Band minimum with Rashba spin–orbit coupling, in an oblique lattice with plane group p1

A spin-½ particle in the infinite plane has H = p² + 0.5 p₁σy − 0.5 p₂σx + V, where p₁ and p₂ are the components of −i∇ along ∇x and across it (on the side of ∇y), and

V = 0.5 C₁ − 0.5 C₂ + 0.2 C₃
C₁ = cos x
C₂ = cos y
C₃ = sin(x + y)

The coordinates are the phases bᵢ·r of the cell's reciprocal basis, so ∇² = ∂x² + 0.5∂x∂y + 1.25∂y², with energies in units of ħ²b₁²/2m. Reciprocal vectors G = (h, j) have integer entries, and |G|² = h² + 0.5hj + 1.25j². Bound its least energy E₁ over all Bloch vectors. Γ is the point k = 0.

Bounds are rounded outwards (lower ones down, upper ones up), and squared distances are rounded up. Percentages come from the printed numbers.

Term by term V ≥ −(0.5×1 + 0.5×1 + 0.2×1) = −1.2, and subdividing the cell proves V ≥ v = −1.07. First bound E₀, the least energy of p² + V, whose eigenfunction is positive and so fully symmetric.

function | t = p² | mean square
f₁ = 1 | 0 | 1
f₂ = cos x | 1 | 1/2
f₃ = cos y | 1.25 | 1/2
f₄ = sin y | 1.25 | 1/2
f₅ = cos(x − y) | 1.75 | 1/2
f₆ = cos(x + y) | 2.75 | 1/2
f₇ = sin(x + y) | 2.75 | 1/2
f₈ = cos 2x | 4 | 1/2
f₉ = sin(2x + y) | 6.25 | 1/2

C₁f₁ = f₂
C₂f₁ = f₃
C₃f₁ = f₇
Vf₁ = 0.5 f₂ − 0.5 f₃ + 0.2 f₇
C₁f₂ = (1/2) f₁ + (1/2) f₈
C₂f₂ = (1/2) f₅ + (1/2) f₆
C₃f₂ = (1/2) f₄ + (1/2) f₉
Vf₂ = 0.25 f₁ + 0.1 f₄ − 0.25 f₅ − 0.25 f₆ + 0.25 f₈ + 0.1 f₉

Orthogonal to f₁ and f₂, p² + V ≥ t + v ≥ 1 − 1.07 = −0.07. So E = −0.349 is a lower bound if the Schur complement of p² + V − E on f₁ and f₂ is nonnegative. Each other function lowers that by at most the product of its couplings over t + v − E, which leaves [[a, b], [b, c]], with
a = 0.349 − 0.125/0.529 − 0.02/2.029 ≥ 0.1028
c = 0.6745 − 0.005/0.529 − 0.03125/1.029 − 0.03125/2.029 − 0.03125/3.279 − 0.005/5.529 ≥ 0.6088
b = 0.25
As a > 0 and ac ≥ b², E₀ ≥ −0.349. From above, f₁ + u f₂ has energy (0.5 u + 0.5 u²)/(1 + 0.5 u²), and u = −0.45 gives E₀ ≤ −0.112. More functions give −0.21682 ≤ E₀ ≤ −0.21681.

Without V the least energy is min [p² − 0.5 |p|] = −0.0625, so E₁ ≥ −1.1325. Multiplying the minimizing spinor plane wave by that eigenfunction gives E₁ ≤ E₀ − 0.0625 ≤ −0.2793. Completing squares, H = (p₁ + 0.25σy)² + (p₂ − 0.25σx)² − 0.125 + V. A gauge field, even a matrix one, can't bring the kinetic energy below that of the spinor's modulus, so this diamagnetic inequality gives E₁ ≥ E₀ − 0.125 ≥ −0.3419. Or give a share s of p² to the spin terms and the rest to V, and add the two parts' least energies. These rows include the best of s = 0.1, 0.2, …, 0.9:

s | spin part ≥ | lattice part ≥ | E₁ ≥
0.2 | −0.3125 | −0.2620 | −0.5745
0.4 | −0.1563 | −0.3277 | −0.4840
0.6 | −0.1042 | −0.4281 | −0.5323

The equal energies at ±k (time reversal) leave 1/2 of the zone, a polygon with corners (5/38, −10/19), (−5/38, 10/19), (23/38, −8/19), (15/38, 8/19) and (15/38, −11/19). Keep 82 spinor waves, and use H ≥ p² − 0.5 |p| − 1.07 on the rest, with |p| ≥ |G| − max |k|, in a Schur complement at energy 0.5, to get a lower matrix. Cut the domain into cells, and let μ be the lower matrix's least eigenvalue at k, which is at most the lowest band there. For any point c, μ − |k − c|² is concave in k, so its least value at the corners bounds the whole cell. With rounded entries, eight triangles give E₁ ≥ −0.3751:

corners | μ there | c | squared distance to c | least difference
(0, 0), (−5/38, 10/19), (15/76, 4/19) | −0.2616, −0.2544, −0.3000 | (−0.01, 0.26) | 0.0833, 0.0873, 0.0410 | −0.3449
(5/38, −10/19), (0, 0), (5/19, −1/19) | −0.2544, −0.2616, −0.2975 | (0.2, −0.26) | 0.1025, 0.0985, 0.0643 | −0.3618
(5/38, −10/19), (23/38, −8/19), (5/19, −1/19) | −0.2544, −0.2479, −0.2975 | (0.27, −0.28) | 0.1121, 0.1137, 0.0639 | −0.3665
(5/38, −10/19), (23/38, −8/19), (15/38, −11/19) | −0.2544, −0.2479, −0.2479 | (0.36, −0.47) | 0.0626, 0.0692, 0.0142 | −0.3171
(15/76, 4/19), (−5/38, 10/19), (15/38, 8/19) | −0.3000, −0.2544, −0.2479 | (0.13, 0.37) | 0.0310, 0.0786, 0.0802 | −0.3330
(5/19, −1/19), (0, 0), (15/38, 8/19) | −0.2975, −0.2616, −0.2479 | (0.2, 0.19) | 0.0700, 0.1042, 0.1272 | −0.3751
(5/19, −1/19), (1/2, 0), (15/38, 8/19) | −0.2975, −0.2600, −0.2479 | (0.32, 0.15) | 0.0604, 0.0471, 0.1076 | −0.3579
(5/19, −1/19), (23/38, −8/19), (1/2, 0) | −0.2975, −0.2479, −0.2600 | (0.4, −0.2) | 0.0358, 0.0806, 0.0700 | −0.3333

Ritz's value at about (0.206, −0.197), found by the bisection below, gives E₁ ≤ −0.305005. The slack is the distance to the best upper bound, as a share of E₀ − E₁ ≈ 0.0882. Now bisect the worst cell repeatedly, each half keeping its parent's bound if that is better. Here the corner values and distances aren't rounded.

method | E₁ ≥ | slack | time
diamagnetic | −0.3419 | 42% | –
sharing, s = 0.4 | −0.4840 | 203% | –
three triangles | −0.5990 | 333% | 21 ms
eight triangles | −0.3702 | 74% | 82 ms
30 triangles | −0.3185 | 15% | 0.4 s
120 triangles | −0.305029 | 0.027% | 1.5 s

So −0.305029 ≤ E₁ ≤ −0.305005. At Γ the band is at least −0.2616, so the minimum isn't there. The spin terms gain between 1.41 and 1.42 times what they do without V. At other couplings:

spin–orbit terms times | E₀ − E₁ | without V | a near-best k
0.5 | [0.0216, 0.0217] | 0.0156 | (0.08, −0.11)
1 | [0.0881, 0.0883] | 0.0625 | (0.21, −0.20)
1.5 | [0.2048, 0.2051] | 0.1406 | (0.42, −0.28)